Order of two Bloch levels at Γ in a square lattice with plane group p4mm

A particle in the infinite continuum has H = −∇² + V, with

V = 0.6 C₁ − 0.4 C₂
C₁ = cos x cos y
C₂ = cos 2x cos y + cos x cos 2y

Lengths are in units of a/2π and energies of (2πħ/a)²/2m, for a square of side a. Reciprocal vectors G = (h, j) have integer entries, and |G|² = h² + j².

At Bloch vector k = (0, 0), sector A is even under (x, y) → (−x, y), and odd under (−y, −x). Sector B is even under (x, −y), and odd under (−x, y). Bound their lowest levels, E_A and E_B, and Δ = E_B − E_A.

Bounds are rounded outwards (lower ones down, upper ones up). Percentages, and bounds on Δ for this V, come from the printed numbers.

Term by term V ≥ −(0.6×1 + 0.4×2) = −1.4, and subdividing the cell proves V ≥ v = −0.713.

Sector A has symmetrized waves of kinetic energy 1, 4, 5, …, of which six are needed.

function | kinetic energy t | mean square
f₁ = cos x − cos y | 1 | 1
f₂ = cos 2x − cos 2y | 4 | 1
f₃ = cos 2x cos y − cos x cos 2y | 5 | 1/2
f₄ = cos 3x cos y − cos x cos 3y | 10 | 1/2
f₅ = cos 3x cos 2y − cos 2x cos 3y | 13 | 1/2
f₆ = cos 4x cos y − cos x cos 4y | 17 | 1/2

C₁f₁ = −(1/2) f₁ + (1/2) f₃
C₂f₁ = −(1/2) f₂ + (1/2) f₄
Vf₁ = −0.3 f₁ + 0.2 f₂ + 0.3 f₃ − 0.2 f₄
C₁f₂ = (1/2) f₄
C₂f₂ = −(1/2) f₁ − (1/2) f₃ + (1/2) f₅ + (1/2) f₆
Vf₂ = 0.2 f₁ + 0.2 f₃ + 0.3 f₄ − 0.2 f₅ − 0.2 f₆

So f₁ has energy θ = 1 − 0.3 = 0.7, and squared couplings (after normalization) w₂ = 0.2² = 0.04, w₃ = 0.3²/2 = 0.045 and w₄ = 0.2²/2 = 0.02. Orthogonal to f₁ and f₂, H ≥ t + v ≥ 5 − 0.713 = 4.287. So E = 0.6737 is a lower bound if the Schur complement of H − E on f₁ and f₂ is nonnegative. Each other function lowers that by at most the product of its couplings over t + v − E, which leaves [[a, b], [b, c]], with
a = 0.0263 − 0.045/3.6133 − 0.02/8.6133 ≥ 0.01152
c = 3.3263 − 0.02/3.6133 − 0.045/8.6133 − 0.02/11.6133 − 0.02/15.6133 ≥ 3.31253
|b| = |0.2 − 0.03/3.6133 + 0.03/8.6133| ≤ 0.19519
As a > 0 and ac ≥ b², E_A ≥ 0.6737. From above, f₁ + u f₂ has energy (0.7 + 0.4 u + 4 u²)/(1 + u²), and u = −0.06 gives E_A ≤ 0.6880.

Sector B starts at t = 1, 2, 4, …, of which ten are needed.

function | t | mean square
g₁ = sin x | 1 | 1/2
g₂ = sin x cos y | 2 | 1/4
g₃ = sin 2x | 4 | 1/2
g₄ = sin 2x cos y | 5 | 1/4
g₅ = sin x cos 2y | 5 | 1/4
g₆ = sin 2x cos 2y | 8 | 1/4
g₇ = sin 3x | 9 | 1/2
g₈ = sin 3x cos y | 10 | 1/4
g₉ = sin 3x cos 2y | 13 | 1/4
g₁₀ = sin 2x cos 3y | 13 | 1/4

C₁g₁ = (1/2) g₄
C₂g₁ = −(1/2) g₂ + (1/2) g₆ + (1/2) g₈
Vg₁ = 0.2 g₂ + 0.3 g₄ − 0.2 g₆ − 0.2 g₈
C₁g₂ = (1/4) g₃ + (1/4) g₆
C₂g₂ = −(1/4) g₁ + (1/4) g₄ − (1/4) g₅ + (1/4) g₇ + (1/4) g₉ + (1/4) g₁₀
Vg₂ = 0.1 g₁ + 0.15 g₃ − 0.1 g₄ + 0.1 g₅ + 0.15 g₆ − 0.1 g₇ − 0.1 g₉ − 0.1 g₁₀

Here θ = 1, and w₂ = 0.2²/2 = 0.02, w₄ = 0.3²/2 = 0.045, w₆ = 0.2²/2 = 0.02 and w₈ = 0.2²/2 = 0.02. Keeping g₁ and g₂, with E = 0.9582 below 4 − 0.713:
a = 0.0418 − 0.045/3.3288 − 0.02/6.3288 − 0.02/8.3288 ≥ 0.02272
c = 0.5209 − 0.0225/2.3288 − 0.01/3.3288 − 0.01125/6.3288 − 0.01/7.3288 − 0.01/11.3288 ≥ 0.5042
|b| = |0.1 + 0.015/3.3288 + 0.015/6.3288| ≤ 0.10688
As a > 0 and ac ≥ b², E_B ≥ 0.9582. From above, g₁ + u g₂ has energy (1 + 0.2 u + u²)/(1 + 0.5 u²), and u = −0.2 gives E_B ≤ 0.9804.

So far 0.2702 ≤ Δ ≤ 0.3067, which already puts A lower. Now let P project on a sector's n functions of least kinetic energy, listed above or not. Ritz's upper bound ignores the rest. Schur's lower bound keeps the couplings to them, but lowers V to −0.713 among them. Aronszajn's lowers W = V + 0.713 ≥ 0 to WP(PWP)⁻¹PW, and also bounds the second level, which Temple's inequality needs.

sector | n | Ritz (upper) | Schur | Aronszajn | Temple | (upper − best lower)/splitting | time
A | 1 | 0.700 | 0.669 | 0.671 | 0.660 | 10% | 3 ms
A | 3 | 0.6781 | 0.6752 | 0.6753 | 0.6707 | 0.98% | 3 ms
A | 7 | 0.6754625 | 0.6754561 | 0.6754561 | 0.6754291 | 0.0022% | 3 ms
A | 16 | 0.67545638 | 0.67545637 | 0.67545637 | 0.67545637 | 3.5×10⁻⁶% | 3 ms
B | 1 | 1.000 | 0.925 | 0.931 | 0.711 | 24% | 3 ms
B | 3 | 0.981 | 0.958 | 0.959 | 0.884 | 7.7% | 3 ms
B | 7 | 0.9638 | 0.9617 | 0.9617 | 0.9469 | 0.73% | 3 ms
B | 17 | 0.9619003 | 0.9618991 | 0.9618991 | 0.9618760 | 0.00042% | 4 ms

Hence 0.28644272 ≤ Δ ≤ 0.28644393, and A is lower. Among all the levels at this k (uncertified), E_A is band 2 and E_B is shared by bands 3 and 4.

First-order perturbation theory gives Δ = 0.3. Second order gives 0.7 − 0.04/3 − 0.045/4 − 0.02/9 ≈ 0.67319 for A, which is provably too low, by about 0.79% of |Δ|. For B it gives 1 − 0.02/1 − 0.045/4 − 0.02/7 − 0.02/9 ≈ 0.96367, which is provably too high, by about 0.62% of |Δ|.

With λV in place of V, the two unrounded second-order sums predict Δ ≈ 0.3 λ − 0.009524 λ².

λ | predicted | certified Δ
−1 | −0.310 | [−0.305, −0.304]
0.25 | 0.0744 | [0.0743, 0.0744]
0.5 | 0.148 | [0.147, 0.148]
1 | 0.290 | [0.286, 0.287]
2 | 0.562 | [0.534, 0.535]
4 | 1.05 | [0.893, 0.894]